Gap of an XYZ ferromagnet at its factorizing field on the rectangular lattice

Spins ½ sit on the rectangular lattice (each site has 2 horizontal bonds and 2 vertical bonds). H sums a term h over the bonds: P + 3Q on horizontal bonds and 2P + 6Q on vertical bonds, where P projects on |↑↑⟩ − 3|↓↓⟩ and Q on the singlet. Bound the least nonzero level Δ in the limit of large tori.

All bounds are rounded outwards (lower ones down, upper ones up). The percentage width comes from the printed bounds.

In Pauli matrices, h = 1 − (9/10)XX′ − (3/5)YY′ − (1/2)ZZ′ − (1/5)(Z + Z′) on horizontal bonds and h = 2 − (9/5)XX′ − (6/5)YY′ − ZZ′ − (2/5)(Z + Z′) on vertical bonds. The two uniform products of |↑⟩ ± (√3/3)|↓⟩ have zero energy, and overlap by 1/2 per site.

Upper bounds. Call one ground state's spin 0 and the orthogonal spin 1. Then h on horizontal bonds gives 01 the energy 9/5 and 11 the energy 2/5, with amplitude −6/5 for 01 ↔ 10 and −√3/5 for 01 ↔ 11; h on vertical bonds gives 01 the energy 18/5 and 11 the energy 4/5, with amplitude −12/5 for 01 ↔ 10 and −2√3/5 for 01 ↔ 11. Waves of a few flips become orthogonal to both ground states on large tori. One flip spread evenly over all sites costs 2 × 3/5 + 2 × 6/5 = 18/5. The normalized uniform waves of one flip, two on horizontal bonds and two on vertical bonds have the matrix [[18/5,−2√3/5,−4√3/5], [−2√3/5,92/5,0], [−4√3/5,0,76/5]], whose lowest level gives Δ ≤ 3.41. Bloch waves of all configurations within 1, 2, 3, 4 moves of one flip (3, 13, 62, 306 per cell, 0.1 s) give 3.41, 3.34, 3.32, 3.31, and 95.0% of the best one's weight is on single flips. Allowing up to 5 moves gains nothing in the first 3 digits.

Lower bounds come from H² ≥ γH. In H², products of disjoint bonds are ≥ 0, and adjacent ones obey {h,h′} ≥ −c(h + h′), with c set by the worse parity sector of three spins:
horizontal then horizontal, on ↓↑↑, ↑↓↑, ↑↑↓, ↓↓↓: h + h′ = [[16,−15,0,−3], [−15,30,−15,0], [0,−15,16,−3], [−3,0,−3,18]]/10, {h,h′} = [[15,−120,117,−36], [−120,225,−120,45], [117,−120,15,−36], [−36,45,−36,81]]/50, c = 51/40
horizontal then vertical, on ↓↑↑, ↑↓↑, ↑↑↓, ↓↓↓: h + h′ = [[17,−15,0,−6], [−15,45,−30,0], [0,−30,31,−3], [−6,0,−3,27]]/10, {h,h′} = [[15,−120,117,−36], [−120,225,−120,45], [117,−120,15,−36], [−36,45,−36,81]]/25, c = 1.8073 ≤ 1.808
vertical then vertical, on ↓↑↑, ↑↓↑, ↑↑↓, ↓↓↓: h + h′ = [[16,−15,0,−3], [−15,30,−15,0], [0,−15,16,−3], [−3,0,−3,18]]/5, {h,h′} = [[30,−240,234,−72], [−240,450,−240,90], [234,−240,30,−72], [−72,90,−72,162]]/25, c = 51/20
Also h ≤ h² ≤ 3h on horizontal bonds and 2h ≤ h² ≤ 6h on vertical bonds. So the weakest bonds, the vertical ones, are left with γ = 2 − 4 × 1.808 − 2 × 2.55 ≈ −10, which proves nothing.

Knabe's argument squares the star of bonds at each site, which counts each adjacent pair once and each h² twice. The star of 4 has gap ≥ 0.923. Then the weakest bonds, the vertical ones, are left with γ = 0.923 + 0.923 − 6 ≈ −4.2, which proves nothing.
The squares of bonds have gap ≥ 1.339 (a root of 25x³ − 525x² + 2486x − 2448). Square each instead, correct the count of h², and pay c for the adjacent pairs left over. Then the weakest bonds, the vertical ones, are left with γ = 2 × 1.339 − 6 − 2 × 2.55 ≈ −8.4, which proves nothing.

A semidefinite program instead splits H² − γH, sharing out its nearby products and each P and Q among clusters so that every cluster's operator is ≥ 0:
clusters added | shapes so far | unknown weights | Δ ≥ | seconds
three connected sites | 3 | 8 | fails (≈ −6.7) | 0.02
a site with its neighbours and all their mutual bonds | 4 | 15 | 0.0600 | 0.05
loops of 4 sites | 5 | 22 | 0.534 | 0.06
all connected sets of 4 | 13 | 76 | 0.616 | 0.2
all connected sets of 5 | 33 | 324 | 1.03 | 0.5
two loops with a common bond, up to 7 sites | 35 | 352 | 1.49 | 0.7
Without the products of disjoint bonds, the last row would give 0.0889.

So 1.49 ≤ Δ ≤ 3.31, a width of 55% of the upper bound.